The terms of spin 0 of g¹⁰ with contact repulsion: a test of Hund's first rule by pair counting

Ten spin-½ fermions occupy the 18 states of one l = 4 shell, without spin–orbit coupling. With n_λ the number of pairs of orbital angular momentum λ,
H = 100 n₀ + 26 n₂ + 16 n₄ + 14 n₆ + 20 n₈,
scaled and rounded from a contact repulsion. Bound E, the lowest of the 342 terms of spin 0, and compare it with the term that Hund's rules pick.

Bounds are rounded outwards (lower ones down, upper ones up), the certificate's collected terms down, and the distance to Hund's term up. Gaps and percentages come from the printed numbers.

Hund's term ⁹G occurs once and contains the determinant with m = 4, …, −4 up and m = 4 down. That has n₀ = 1/9, n₁ = 10/3, n₂ = 5/9, n₃ = 70/9, n₄ = 1, n₅ = 110/9, n₆ = 13/9, n₇ = 50/3 and n₈ = 17/9, so E(⁹G) ≈ 99.56. Likewise m = 4, 3, 2, 1, 0 up and m = 4, 3, 2, 1, 0 down is a ¹Z state with n₀ = 1/9, n₁ = 1, n₂ ≈ 0.772, n₃ = 127/33, n₄ ≈ 2.05, n₅ = 340/39, n₆ = 410/99, n₇ ≈ 16.43 and n₈ ≈ 7.92, so, from the unrounded numbers, E ≤ 280.5.

Minimizing ⟨H⟩ over mean n_λ ≥ 0, under conditions that every state obeys, bounds E from below. Of the 45 pairs, spin 0 makes Y = n₁ + n₃ + n₅ + n₇ = S(S + 1)/2 + 3·10·8/8 = 30 triplets. So E ≥ 210.0, at n₁ = 30 and n₆ = 15. The squares of the charge and spin multipoles of rank k ≤ 8 can't be negative: G_k = 10 + 2 Σ R_k n_λ ≥ 0 and G′_k = 30 + 2 (Σ_(λ odd) − 3 Σ_(λ even)) R_k n_λ ≥ 0, with the 6j symbol R_k = 9(−1)^λ{4 4 λ; 4 4 k}. The eight holes form pairs too. In a channel of w = 2λ + 1 (singlet) or 3(2λ + 1) (triplet) states, reordering the operators counts h_λ = n_λ + w(1 − 2·10/18) ≥ 0 of them, so n₀ ≥ 1/9, n₁ ≥ 1, n₂ ≥ 5/9, n₃ ≥ 7/3, n₄ ≥ 1, n₅ ≥ 11/3, n₆ ≥ 13/9, n₇ ≥ 5 and n₈ ≥ 17/9. With v particles unpaired (the seniority), the quasi-spin Casimir gives n₀ = (10 − v)(10 − v)/36. The levels divide into 1 with v = 0, 4 with v = 2, 37 with v = 4, 130 with v = 6 and 170 with v = 8, so n₀ ≤ 25/9.

Each step imposes the violated condition that raises the bound most. Only the closest runners-up are named, and bounds come from the unrounded minima.
1. Imposing n₈ ≥ 17/9 gives E ≥ 221.3, at n₁ = 30, n₆ = 118/9 and n₈ = 17/9. In its place, n₀ ≥ 1/9 would give 219.5, n₂ ≥ 5/9 would give 216.6 and n₄ ≥ 1 would give 212.0.
2. Imposing n₀ ≥ 1/9 gives E ≥ 230.8, at n₀ = 1/9, n₁ = 30, n₆ = 13 and n₈ = 17/9. In its place, n₂ ≥ 5/9 would give 228.0, n₄ ≥ 1 would give 223.3 and n₃ ≥ 7/3 would give no gain.
3. Imposing n₂ ≥ 5/9 gives E ≥ 237.5, at n₀ = 1/9, n₁ = 30, n₂ = 5/9, n₆ = 112/9 and n₈ = 17/9. In its place, n₄ ≥ 1 would give 232.8.
4. Imposing n₄ ≥ 1 gives E ≥ 239.5, at n₀ = 1/9, n₁ = 30, n₂ = 5/9, n₄ = 1, n₆ = 103/9 and n₈ = 17/9. In its place, n₃ ≥ 7/3 would give no gain.
5. Imposing n₃ ≥ 7/3 gains nothing, but moves the minimum to n₀ = 1/9, n₁ = 83/3, n₂ = 5/9, n₃ = 7/3, n₄ = 1, n₆ = 103/9 and n₈ = 17/9.
6. Imposing n₅ ≥ 11/3 gains nothing, but moves the minimum to n₀ = 1/9, n₁ = 24, n₂ = 5/9, n₃ = 7/3, n₄ = 1, n₅ = 11/3, n₆ = 103/9 and n₈ = 17/9.
7. Imposing n₇ ≥ 5 gains nothing, but moves the minimum to n₀ = 1/9, n₁ = 19, n₂ = 5/9, n₃ = 7/3, n₄ = 1, n₅ = 11/3, n₆ = 103/9, n₇ = 5 and n₈ = 17/9.
8. G₁ = 10 − (20 n₀ + 19 n₁ + 17 n₂ + 14 n₃ + 10 n₄ + 5 n₅ − n₆ − 8 n₇ − 16 n₈)/10 is −25.2 there. Imposing G₁ ≥ 0 gains nothing, but moves the minimum to n₀ = 1/9, n₁ = 1, n₂ = 5/9, n₃ = 7/3, n₄ = 1, n₅ = 65/3, n₆ = 103/9, n₇ = 5 and n₈ = 17/9.
9. G₂ = 10 + (1540 n₀ + 1309 n₁ + 883 n₂ + 334 n₃ − 230 n₄ − 665 n₅ − 791 n₆ − 392 n₇ + 784 n₈)/770 is −17.8 there. Imposing G₂ ≥ 0 gains nothing, but moves the minimum to n₀ = 1/9, n₁ = 571/81, n₂ = 5/9, n₃ = 7/3, n₄ = 1, n₅ = 355/39, n₆ = 103/9, n₇ ≈ 11.51 and n₈ = 17/9.
10. G₃ = 10 − (770 n₀ + 539 n₁ + 167 n₂ − 191 n₃ − 365 n₄ − 245 n₅ + 119 n₆ + 392 n₇ − 196 n₈)/385 is −6.73 there. Imposing G₃ ≥ 0 gives E ≥ 239.8, at n₀ = 1/9, n₁ ≈ 2.23, n₂ = 5/9, n₃ ≈ 11.48, n₄ = 1, n₅ = 11/3, n₆ ≈ 11.40, n₇ ≈ 12.62 and n₈ ≈ 1.93. In its place, G₈ (which was −1.9) would give no gain.
11. G′₄ = 30 − (6006 n₀ − 1001 n₁ − 897 n₂ + 949 n₃ − 1401 n₄ − 581 n₅ + 2163 n₆ + 784 n₇ + 588 n₈)/1001 is −11 there. Imposing G′₄ ≥ 0 gives E ≥ 243.4, at n₀ = 1/9, n₁ ≈ 3.13, n₂ = 5/9, n₃ ≈ 8.52, n₄ ≈ 2.95, n₅ ≈ 5.13, n₆ ≈ 9.50, n₇ ≈ 13.22 and n₈ = 17/9.
Now all 26 hold. For a certificate, subtract the conditions with rounded multipliers, collect terms, and give all 45 pairs the lowest coefficient:
H ≥ H − 0.385 h₈ − 87.32 h₀ − 10.36 h₂ − 1.146 G₁ − 1.287 G₂ − 0.9007 G₃ − 0.3346 G′₄ + 15.29 (Y − 30)
≥ −485.890 + 16.207 n₀ + 16.205 n₁ + 16.203 n₂ + 16.206 n₃ + 16.208 n₄ + 16.207 n₅ + 16.208 n₆ + 16.207 n₇ + 16.209 n₈
≥ −485.890 + 45·16.203 ≥ 243.2. The unrounded certificate, which isn't printed, proves the stronger 243.4.

The best S = 0 vector in 1,070 determinants, with n_λ ≈ 0.11, 3.09, 0.88, 6.85, 3.33, 7.79, 6.93, 12.27, 3.74, gives E ≤ 259.3. Its excess of 16.1 over 243.2 comes from the certificate's terms (multiplier times value in the unrounded state), led by 0.9007·3.84 for G₃ (21%), 10.36·0.324 for h₂ (21%), 0.3346·9.11 for G′₄ (19%), 1.287·2.18 for G₂ (17%) and 1.146·2.10 for G₁ (15%). The linear program (5 ms) leaves a gap of 9.9% of 159.8, that vector's distance to ⁹G. For O cubic in the fermion operators, O†O + OO† ≥ 0 has no three-body part. These T1 and T2 conditions (0.1 s) raise the bound to 252.6 (gap 4.2%).
So 153.0 ≤ E − E(⁹G) ≤ 159.8, with the lower bound from the run with T1 and T2, whose own certificate isn't printed. The terms of spin 0 obey Hund's first rule, as the sum rules already show.

Lower and upper bounds on the lowest term of each spin, measured from ⁹G:
S | how many | linear program | + T1, T2 | at most
4 | 1 | 0.0 | 0.0 | 0.0
3 | 27 | 55.9 | 58.5 | 62.5
2 | 198 | 97.9 | 105.2 | 110.9
1 | 502 | 128.5 | 136.7 | 143.8
0 | 342 | 143.8 | 153.0 | 159.8
The ground state has S = 4, and a change of spin costs at least 58.5.